Josephson array at offset charge 1/2 on the face-centred cubic lattice: moment bootstrap

On the infinite face-centred cubic lattice, each site has a phase θ and an integer charge n = −i∂/∂θ. A site has 12 neighbours. With ν = n − 1/2 and θ_ij = θ_i − θ_j,
H = ½ Σ ν_i² + (1/18) Σ_⟨ij⟩ ν_i ν_j − (1/8) Σ_⟨ij⟩ cos θ_ij.
Bound the ground-state energy per site, e.

Bounds and proved ranges are rounded outwards (lower ends down, upper ends up). Gaps come from the rounded bounds.

A first lower bound is an uncertainty relation. Let C + iS = (1/8) Σ_j exp i(θ − θ_j) around a site, so that C² + S² ≤ 9/4. For A = ν − iS, A†A ≥ 0 reads ν² ≥ C − S². Using 2ν_i ν_j ≥ −ν_i² − ν_j², a site's energy is at least (1/6)ν² − ½C ≥ (1/6)C² − (1/3)C − 3/8, so e ≥ −13/24. Using instead ν² ≥ 1/4 and C ≤ 3/2 gives −17/24.

Trial states give the upper bounds −0.2055 from a mean-field product with ⟨n⟩ = 0.50 and |⟨exp iθ⟩| = 0.77; −0.2091 from a product of clusters of 4 sites.

The bootstrap works with the moments of a large periodic lattice's ground state, which stays a ground state when averaged over the space group, complex conjugation, the global phase and (θ, ν) → (−θ, −ν). Let 1 be a neighbour of site 0, and average over the choices. Products are Weyl-ordered. Then
e = ½⟨ν²⟩ + (1/3)⟨ν₀ν₁⟩ − ¾⟨cos(θ₀ − θ₁)⟩.
Minimizing this under constraints that the ground state obeys gives a lower bound. For any operators O, the matrix ⟨O†O′⟩ is positive (positivity), and ⟨[H, O]⟩ = 0 (stationarity). As no O can lower the energy, the matrix G(O, O′) = ½⟨O†[H, O′] + O′†[H, O]⟩ is positive too (stability). For example,
G(ν, ν) = ¾⟨cos(θ₀ − θ₁)⟩
G(exp(iθ), exp(iθ)) = 1/2

The first rung is positivity for the operators 1, ν₀, and ν_j and exp ±iθ_0j for the 12 neighbours j of site 0. Later rungs add stationarity and stability, which grow with the moments in use, and these groups of operators (not counting any that the first rung has):
phases (13 operators): exp iθ within one step
doubles (24 operators): exp 2iθ_ij on bonds at site 0
kicks (74 operators): exp iθ_i times 1, ν_i, ν_j or exp iθ_ij on the same bonds
currents (48 operators): ν_i exp ±iθ_ij there
integers: ⟨O†N(N − 1)O′⟩ is positive for phase factors O, as N = n₀ or n₀ + n_j is a whole number
Each dual certificate is checked in interval arithmetic. Its residual is controlled by a priori bounds from ⟨ν²⟩ ≤ 5.8, which holds because e is at most the energy of n = 0.

Each row keeps the earlier constraints. Where there was a choice, the first column shows the gap that each candidate would leave, and the best was taken. Gaps to −0.2091 are relative to the best trial state's gain over the state n = 0, which is 5/24 + 0.2091 ≈ 0.4174.
gap if added | added | moments | largest matrix | e ≥ | gap | seconds (other candidates excluded)
– | first rung | 14 | 38 | −0.3109 | 24% | 0.01
phases 24%, doubles 17%, kicks 12%, currents 12%, integers 24%, stationarity 24%, stability 24% | kicks | 44 | 74 | −0.2581 | 12% | 0.05
phases 12%, doubles 12%, currents 12%, integers 12%, stationarity 12%, stability 11% | stability | 532 | 74 | −0.2547 | 11% | 1
phases 11%, doubles 11%, currents 10%, integers 11%, stationarity 11% | currents | 552 | 86 | −0.2524 | 10% | 3
phases 10%, doubles 9.4%, integers 10%, stationarity 10% | doubles | 808 | 110 | −0.2484 | 9.4% | 6
phases 9.4%, integers 9.4%, stationarity 8.9% | stationarity | 808 | 110 | −0.2464 | 8.9% | 6
phases 8.9%, integers 8.9% | phases | 808 | 110 | −0.2464 | 8.9% | 6
– | integers | 839 | 110 | −0.2464 | 8.9% | 5
The last rung has 29 stationarity equations. Its gap is 10% without doubles, 10% without stability, 9.4% without currents, 9.4% without stationarity, 9.0% without kicks and still 8.9% without integers or without phases.

Some optimal moments of the first and last rungs follow. They are uncertified, and quantities at an optimum use their unrounded values. Extremizing a moment on the last rung, with the energy held below the best trial state's, proves a range for it. A dash marks a first-rung moment that isn't in e, or a range that wasn't calculated.
moment | first rung | last rung | proved range
⟨ν²⟩ | 0.33 | 0.46 | 0.36 to 0.64
⟨cos(θ₀ − θ₁)⟩ | 0.62 | 0.62 | 0.49 to 0.67
⟨ν₀ν₁⟩ | −0.03 | −0.04 | −0.11 to 0.01
⟨cos(2θ₀ − 2θ₁)⟩ | – | 0.142 | –
In all, −0.2464 ≤ e ≤ −0.2091. Fitted to the last rung's moments, the operator A ≈ ν₀ − 0.14i Σ_j sin θ_0j + 0.041i Σ_j sin 2θ_0j has ⟨A†A⟩ = 0.0017 before rounding, against 0.46 for its first term alone, so its square is a nearly tight constraint.

With kicks, stability, currents, doubles and stationarity added, at other Josephson couplings:
factor | e ≥ | trial state's e | ⟨ν²⟩
1/4 | −0.007 | 0.067 | 0.006 to 0.36
1/2 | −0.055 | −0.009 | 0.01 to 0.46
2 | −0.750 | −0.706 | 0.65 to 0.88
4 | −1.907 | −1.847 | 1.04 to 1.24